Spin conditions in density-matrix bounds: HBBH, (6e, 8o)

The model geometry, chosen for the singlet, is linear, with these bond lengths in Å: B1–B2 1.54; B1–H1, B2–H2 1.19. H is the Coulomb Hamiltonian of 6 electrons in the 8 natural orbitals of a CASSCF/cc-pVDZ solution, averaged equally over ³B₁g and ¹B₁g, with 3 inner orbitals (2 ag, 1 b₁u) kept full. This finite model is defined by its integrals in double precision, and its lower bounds say nothing about the continuum.

Orbitals (D2h labels; main atomic weights):
1 (ag): σ(B–H); H 1s 50%, B 2s 25%
2 (b₁u): σ(B–H); H 1s 44%, B 2p 33%
3 (b₂u), 4 (b₃u): π(B1–B2); B 2p 100%
5 (b₂g), 6 (b₃g): π*(B1–B2); B 2p 99%
7 (b₁u): σ*(B–H); H 1s 53%, B 2s 33%
8 (ag): σ*(B–H); H 1s 49%, B 2s 27%

The determinant Φ with occupations |22110000⟩ and unpaired spins up lies at −50.4212 hartree. E is H's lowest triplet eigenvalue, in millihartree (mEh) from there, and −E will be called the correlation energy. How much does each way of imposing the spin tighten the lower bound, and can the bounds order the triplet and the singlet of this H?

Energy bounds are rounded outwards (lower ones down, upper ones up). The gaps and percentages that follow come from the printed numbers.

⟨H⟩ is linear in the one- and two-electron density matrices (the moments), so its minimum under conditions that every state obeys is a lower bound, here certified in interval arithmetic. The minimizing moments are called the optimum. With annihilators a, occupations n = a†a and their total N, ⟨B†B⟩ ≥ 0 for any linear combination B of monomials aa (D), a†a† (Q) or a†a (G). For aaa (T1) or a†aa (T2), the three-electron terms cancel in ⟨B†B + BB†⟩ ≥ 0. T2′ is ⟨B†B + CC†⟩ ≥ 0, where C is of type a†aa and B adds single annihilators to it.

Full CI (192 ³B₁g functions) gives a state Ψ with the leading weights |22110000⟩ 0.956, |22001100⟩ 0.019, |11110011⟩ 0.0078, |20110020⟩ 0.0022, |02110020⟩ 0.0022, |02110002⟩ 0.0019 and occupations 1.978, 1.977, 0.980, 0.980, 0.023, 0.023, 0.020, 0.018. Ψ proves E ≤ −45.290 and is numerically exact, so a lower bound's gap to that is its own slack. The lowest singlet (¹Ag, led by |22200000⟩ 0.473, |22020000⟩ 0.473) is at most −19.484, the lowest quintet (⁵B₂g, led by |12110100⟩ 0.851, |21101100⟩ 0.128) is at most 372.5 and the lowest septet (⁷B₁u, led by |11111100⟩ 0.985, |10111110⟩ 0.0076) is at most 714.4.

With only ⟨X(N − 6)⟩ = 0, for X = 1 or a†a, every spin is admitted. ⟨X(S_z − 1)⟩ = 0 admits every S ≥ 1. ⟨S²⟩ = 2 on spin-averaged moments admits mixtures, such as 5/6 singlet and 1/6 septet (5/6×0 + 1/6×12 = 2). Those trial states give 5/6×(−19.484) + 1/6×714.4 ≈ 102.8, which is above E, so this mixture does no harm. One can also fix ⟨S²⟩ together with any S_z of the triplet. In the top component, S_z = 1, which is Ψ's and has 4 ↑ and 2 ↓ electrons, ⟨S₋S₊⟩ = 2 − 1×2 = 0, so ⟨XS₊⟩ = 0 as well.

Lower bounds on E, with gaps over the correlation energy:
imposed | moments | DQG | DQG+T1 | DQG+T1+T2′ | seconds | ⟨S²⟩ at DQG
no spin | 202 | −59.92 (32%) | −54.14 (20%) | −45.628 (0.75%) | 0.2/0.3/1.2 | 1.84
S², averaged | 202 | −58.14 (28%) | −52.81 (17%) | −45.623 (0.74%) | 0.2/0.3/1.1 | 2.00
S_z = 1 alone | 480 | −48.76 (7.7%) | −45.988 (1.5%) | −45.323 (0.073%) | 0.4/0.9/5.3 | 2.01
S², S_z = 0 | 480 | −56.84 (26%) | −51.67 (14%) | −45.567 (0.61%) | 0.4/0.7/4.6 | 2.00
S², S_z = 1, S₊ | 480 | −48.62 (7.4%) | −45.975 (1.5%) | −45.320 (0.066%) | 0.4/0.8/4.9 | 2.00

The top component closes 74% of the averaged DQG gap.

Even in the top component, the DQG optimum violates T1, for example on orbitals 3, 4 [π(B1–B2)] and 5, 6 [π*(B1–B2)]. Take B₁ = a₆↑a₅↑a₄↓ and B₂ = a₄↓a₄↑a₃↑ (braces are anticommutators).
rounded mean of | Ψ | DQG
{B₁†, B₁} = n₄↓n₅↑n₆↑ + (1−n₄↓)(1−n₅↑)(1−n₆↑) = 1 − n₄↓ − n₅↑ − n₆↑ + n₄↓n₅↑ + n₄↓n₆↑ + n₅↑n₆↑ | 0.9755 | 0.9795
{B₂†, B₂} = n₃↑n₄↑n₄↓ + (1−n₃↑)(1−n₄↑)(1−n₄↓) | 0.0199 | 0.0173
{B₁†, B₂} = [n₄↓ + (1−n₄↓)]a†₅↑a†₆↑a₄↑a₃↑ = a†₅↑a†₆↑a₄↑a₃↑ | 0.1363 | 0.1385
In the last column the cross term's size exceeds the Cauchy–Schwarz limit √(0.9795×0.0173) = 0.1302. For B = B₁ − 6B₂, ⟨B†B + BB†⟩ = 0.9795 + 36×0.0173 − 12×0.1385 = −0.0597, against 0.0563 in Ψ. Alone, this 2×2 block gives E ≥ −48.57, closing 1.5% of the gap.

There too, the DQG optimum violates T2, for example on orbitals 3, 4 [π(B1–B2)] and 5, 6 [π*(B1–B2)]. Take B₁ = a†₄↑a₆↑a₃↓ and B₂ = a†₅↑a₃↓a₃↑.
rounded mean of | Ψ | DQG
{B₁†, B₁} = n₃↓(1−n₄↑)n₆↑ + (1−n₃↓)n₄↑(1−n₆↑) = n₄↑ − n₃↓n₄↑ + n₃↓n₆↑ − n₄↑n₆↑ | 0.9758 | 0.9794
{B₂†, B₂} = n₃↑n₃↓(1−n₅↑) + (1−n₃↑)(1−n₃↓)n₅↑ | 0.0199 | 0.0171
{B₁†, B₂} = −[n₃↓ + (1−n₃↓)]a†₅↑a†₆↑a₄↑a₃↑ = −a†₅↑a†₆↑a₄↑a₃↑ | −0.1363 | −0.1385
In the last column the cross term's size exceeds the Cauchy–Schwarz limit √(0.9794×0.0171) = 0.1294. For B = B₁ + 6B₂, ⟨B†B + BB†⟩ = 0.9794 + 36×0.0171 − 12×0.1385 = −0.0670, against 0.0566 in Ψ. Alone, this 2×2 block gives E ≥ −48.59, closing 0.9% of the gap.

With averaged moments, the DQG optimum violates T1, for example on orbitals 1, 2 [σ(B–H)], 5 [π*(B1–B2)] and 7, 8 [σ*(B–H)]. Take B₁ = a₇↑a₅↑a₂↓ and B₂ = a₈↑a₅↑a₁↓.
rounded mean of | averaged Ψ | DQG
{B₁†, B₁} = n₂↓n₅↑n₇↑ + (1−n₂↓)(1−n₅↑)(1−n₇↑) = 1 − n₂↓ − n₅↑ − n₇↑ + n₂↓n₅↑ + n₂↓n₇↑ + n₅↑n₇↑ | 0.0057 | 0.0057
{B₂†, B₂} = n₁↓n₅↑n₈↑ + (1−n₁↓)(1−n₅↑)(1−n₈↑) | 0.0059 | 0.0040
{B₁†, B₂} = [n₅↑ + (1−n₅↑)]a†₂↓a†₇↑a₈↑a₁↓ = a†₂↓a†₇↑a₈↑a₁↓ | 0.0043 | 0.0054
In the last column the cross term's size exceeds the Cauchy–Schwarz limit √(0.0057×0.0040) = 0.0048. For B = B₁ − B₂, ⟨B†B + BB†⟩ = 0.0057 + 0.0040 − 2×0.0054 = −0.0011, against 0.0030 in the averaged Ψ.

The singlet is bounded with averaged moments and ⟨S²⟩ = 0. With the top component's bounds and the two trial energies, that encloses its height above the triplet.
conditions | singlet ≥ | at least | at most
DQG | −30.07 | −30.07 − (−45.290) = 15.220 | −19.484 − (−48.62) = 29.136
DQG+T1 | −26.96 | −26.96 − (−45.290) = 18.330 | −19.484 − (−45.975) = 26.491
DQG+T1+T2′ | −19.724 | −19.724 − (−45.290) = 25.566 | −19.484 − (−45.320) = 25.836
DQG proves that the triplet is the lower of the two in these orbitals, and the last rung pins the splitting to a width of 0.270, or 1.0% of the trial energies' difference.